22 strictly correlated electrons in a dome-shaped dot

In the continuous plane, 22 electrons have a density ρ ∝ (1 − r²/4)² for r < 2. Pairs at distance d repel with w = 1/d − 1/√(d² + 16). V is the least mean repulsion of any plan, a joint distribution of the 22 positions with density ρ.

Bounds on V are rounded outwards (lower ones down, upper ones up), and percentages come from the printed numbers unless stated otherwise.

A first bound uses only ∫r²ρ = 22·1 = 22. As Σ_{i<j} d² = 22Σ|r_i|² − |Σr_i|², the mean d² of the 231 pairs is at most (2/21)·22 ≈ 2.10, and since w is falling and convex in d², V is at least 231 times w at that d²: V ≥ 105.

Upper bounds. The mean number N(r) within r is 1, 2, … at r = 0.248, 0.354, 0.437, 0.509, 0.574, 0.635, 0.692, 0.748, 0.802, 0.855, 0.908, 0.961, 1.02, 1.07, 1.13, 1.19, 1.25, 1.32, 1.39, 1.48, 1.60. Cut ρ into 2200 thin annuli of equal weight, deal them into 100 equally likely configurations, optimize each one's angles and rotate it at random. Placing electrons at N(r) = t, 1 + t, 2 + t, … for 0 < t < 1 gives V ≤ 164.081, the zigzag t, 2 − t, 2 + t, 4 − t, 4 + t, … gives 163.997, and annealing the deal gives 163.699 (23 s).

Lower bounds. Suppose w ≥ g = u(r) + u(r′) + Σ_{l≤L} K_l(r, r′) cos lθ at all radii and mutual angles θ, where each kernel K_l is positive semidefinite. Summed over all pairs and self-pairs, its term is a sum of squared multipole moments, which average at least those of ρ (zero for l > 0). So V ≥ 21∫ρu + ½∬ρρK₀ − ½Σ∫ρK_l(r, r). A semidefinite program finds g in 22 radial splines, and interval arithmetic checks it everywhere, lowering it slightly where needed. Gaps to the best plan are relative to its repulsion:
L | unknowns | V ≥ | gap | time | g at r = r′ = 0.91
0 | 253 | 89.877 | 45% | 5 s | 0.322
1 | 506 | 130.291 | 20% | 8 s | 0.538 + 0.335 cos θ
2 | 759 | 147.637 | 9.8% | 8 s | 0.673 + 0.538 cos θ + 0.188 cos 2θ
3 | 1012 | 155.870 | 4.8% | 9 s | 0.766 + 0.682 cos θ + 0.305 cos 2θ + 0.113 cos 3θ
4 | 1265 | 159.943 | 2.3% | 12 s | 0.832 + 0.783 cos θ + 0.391 cos 2θ + 0.184 cos 3θ + 0.066 cos 4θ
6 | 1771 | 162.936 | 0.47% | 16 s | 0.916 + 0.922 cos θ + 0.504 cos 2θ + 0.279 cos 3θ + 0.146 cos 4θ + 0.067 cos 5θ + 0.024 cos 6θ
8 | 2277 | 163.506 | 0.12% | 23 s | 0.955 + 0.988 cos θ + 0.562 cos 2θ + 0.327 cos 3θ + 0.187 cos 4θ + 0.101 cos 5θ + 0.049 cos 6θ + 0.021 cos 7θ + 0.006 cos 8θ
12 | 3289 | 163.544 | 0.095% | 47 s | 0.960 + 0.997 cos θ + 0.570 cos 2θ + 0.336 cos 3θ + 0.194 cos 4θ + 0.106 cos 5θ + 0.054 cos 6θ + 0.024 cos 7θ + 0.009 cos 8θ + 0.002 cos 9θ
Terms of g under 0.0005 in size are left out.

So 163.544 ≤ V ≤ 163.699. What follows is uncertified. In the best plan, multipole fluctuations account for 5% of the unrounded gap (l = 1), 5% (l = 2), 3% (l = 3), 6% (l = 4), 5% (l = 5) and 2% (l = 7). The rest is any other l, w − g on the plan's pairs, and discretization.

The bound's derivative approximates the Kantorovich potential v = δV/δρ; a trap −v would balance the repulsion. The last three columns are averages over the best plan, for an electron at r and for the count within r:
r | N(r) | ρ | v − v(1.8) | outward force | distance to nearest neighbour | count's variance
0.11 | 0.20 | 5.2 | 15.6 | 2.0 | 0.45 | 0.2
0.19 | 0.59 | 5.2 | 15.4 | 3.3 | 0.46 | 0.2
0.43 | 2.91 | 4.8 | 14.1 | 7.3 | 0.46 | 0.3
0.59 | 5.26 | 4.4 | 12.7 | 9.7 | 0.46 | 0.8
0.72 | 7.49 | 4.0 | 11.4 | 11 | 0.48 | 0.7
0.85 | 9.90 | 3.5 | 9.90 | 12 | 0.51 | 0.9
0.97 | 12.16 | 3.1 | 8.44 | 13 | 0.53 | 0.6
1.1 | 14.53 | 2.6 | 6.80 | 12 | 0.57 | 1.0
1.2 | 16.23 | 2.2 | 5.57 | 12 | 0.59 | 0.7
1.4 | 19.08 | 1.4 | 3.34 | 10 | 0.66 | 0.4
1.7 | 21.53 | 0.40 | 0.702 | 7.4 | 0.80 | 0.2
1.8 | 21.85 | 0.19 | 0 | 6.6 | 0.87 | 0.1

How closely the rounded series for g follow w at r = r′ = 0.91 (rounded and not yet lowered, they can slightly exceed it):
θ | w | L = 1 | L = 2 | L = 4 | L = 12
15° | 3.960 | 0.862 | 1.355 | 2.090 | 2.767
30° | 1.875 | 0.828 | 1.233 | 1.673 | 1.840
45° | 1.189 | 0.775 | 1.053 | 1.190 | 1.186
60° | 0.855 | 0.706 | 0.848 | 0.811 | 0.853
75° | 0.662 | 0.625 | 0.649 | 0.599 | 0.660
90° | 0.539 | 0.538 | 0.485 | 0.507 | 0.539
105° | 0.457 | 0.451 | 0.371 | 0.454 | 0.458
120° | 0.402 | 0.371 | 0.310 | 0.396 | 0.402
150° | 0.340 | 0.248 | 0.301 | 0.316 | 0.339
180° | 0.322 | 0.203 | 0.323 | 0.322 | 0.322

Each program's dual is a relaxed pair distribution. In any plan 22 + 2⟨Σ_{i<j} cos lθ⟩ is a mean square, but these distributions need to keep it nonnegative only for l ≤ L:
l | L = 1 | L = 2 | L = 4 | L = 12 | plan
1 | 0.04 | 0.2 | 0.1 | 0.2 | 0.1
2 | −431 | 0.2 | 0.7 | 0.3 | 0.2
3 | 84 | −418 | 1.9 | 1.9 | 1.3
4 | 456 | 99 | 1.1 | 6 | 6
5 | −77 | 60 | −358 | 1.7 | 1.9
6 | −384 | 421 | 125 | 2.0 | 4